Casimir inequalities for the spin-(½, 1, ½, 3/2) Heisenberg chain of linked three-pointed stars

Each cell n ∈ ℤ has spins aₙ, bₙ, cₙ and dₙ of lengths ½, 1, ½ and 3/2 (ħ = 1), and

H = Σₙ [2 (aₙ·bₙ + bₙ·cₙ + bₙ·dₙ) + 3 dₙ·aₙ₊₁].

Bound the ground-state energy per cell, e, in exact rationals by adding angular momenta.

Bounds and percentage ranges are rounded outwards (lower ends down, upper ends up), but a fraction's decimal after ≈ is rounded to the nearest. The gap and percentages come from the printed bounds.

Averaged over n, let x = ⟨aₙ·bₙ⟩, y = ⟨bₙ·cₙ⟩, z = ⟨bₙ·dₙ⟩ and u = ⟨dₙ·aₙ₊₁⟩, so that e = 2x + 2y + 2z + 3u. A block here is two groups of spins, with one coupling inside each and one between them. The pairs in a group of total length A add up to [A(A + 1) − Σs(s + 1)]/2, and groups of lengths A ≥ B have a scalar product in [−B(A + 1), AB]. A block's lowest level is a linear inequality on the means, and a linear program combines these.

Single bonds give x ≥ −1, y ≥ −1, z ≥ −5/2 and u ≥ −5/4, so e ≥ −2 − 2 − 5 − 15/4 = −51/4 = −12.75.

Blocks of three spins:
- a₂·(d₁ + b₂) ≥ −½×(5/2 + 1), so x + u ≥ −7/4 (the last optimum had −9/4).
- b₁·(c₁ + d₁) ≥ −1×(2 + 1), so y + z ≥ −3 (was −7/2).
Then e = 2(x + u) + 2(y + z) + u ≥ −7/2 − 6 − 5/4 = −43/4 = −10.75. An optimal point is x = −1/2, y = −1/2, z = −5/2, u = −5/4. Such blocks of four, five or six gain nothing in x, y, z and u alone.

All two-group blocks of up to six among seven consecutive spins (ordered a₁, b₁, c₁, d₁, a₂, …), with 24 unknowns, stay at −43/4.

From above, take products of blocks in which two groups at full length are coupled to their least total spin. The projection theorem gives the moments, and a bond between blocks has their product. Periods of 1 and 2 cells were searched.
- Single spins, repeated every two cells: point a₁, c₁, d₁, b₂ up and b₁, a₂, c₂, d₂ down. Then x = −1/2, y = −1/2, z = −3/2 and u = −3/4, so e ≤ −29/4 = −7.25.
- Pairs, repeated every two cells: couple d₁ with a₂ to total spin 1, pointing down, so that ⟨d₁·a₂⟩ = −5/4, ⟨dᶻ₁⟩ = −5/4 and ⟨aᶻ₂⟩ = 1/4; likewise d₂ with a₃, pointing up; point b₁, c₂ up and c₁, b₂ down. Then x = −1/4, y = −1/2, z = −5/4 and u = −5/4, so e ≤ −31/4 = −7.75.
- Up to five spins, repeated every two cells: couple c₁ + d₁ (spin 2) with b₁ + a₂ (spin 3/2) to total spin ½, pointing down, so that ⟨b₁·c₁⟩ = −3/4, ⟨c₁·a₂⟩ = −3/8, ⟨b₁·d₁⟩ = −9/4, ⟨d₁·a₂⟩ = −9/8, ⟨cᶻ₁⟩ = −1/4, ⟨dᶻ₁⟩ = −3/4, ⟨bᶻ₁⟩ = 1/3 and ⟨aᶻ₂⟩ = 1/6; likewise c₂ + d₂ with b₂ + a₃, pointing up. Then x = −1/18, y = −3/4, z = −9/4 and u = −9/8, so e ≤ −683/72 ≈ −9.4861.

Numerically, weighted clusters of 9 spins certify e ≥ −10.195 (0.2 s for the best cluster tried), and a matrix-product state of bond dimension 32 certifies e ≤ −10.114 (2 s). The gap between the rational bounds −43/4 and −683/72 is 1.264, about 12% of |e| ≈ 10.114. By the numerical bounds, the rational lower bound's own error is 43 to 51% of that gap.

The matrix-product state has x = −0.3863, y = −0.7800, z = −2.1234 and u = −1.1782 (uncertified). Its excess over −43/4 is the sum of each inequality's slack times its multiplier:

inequality | slack | multiplier | product
x + u ≥ −7/4 | 0.1855 | 2 | 0.3710
y + z ≥ −3 | 0.0966 | 2 | 0.1932
u ≥ −5/4 | 0.0718 | 1 | 0.0718

These products, from the rounded means, add up to 0.6360.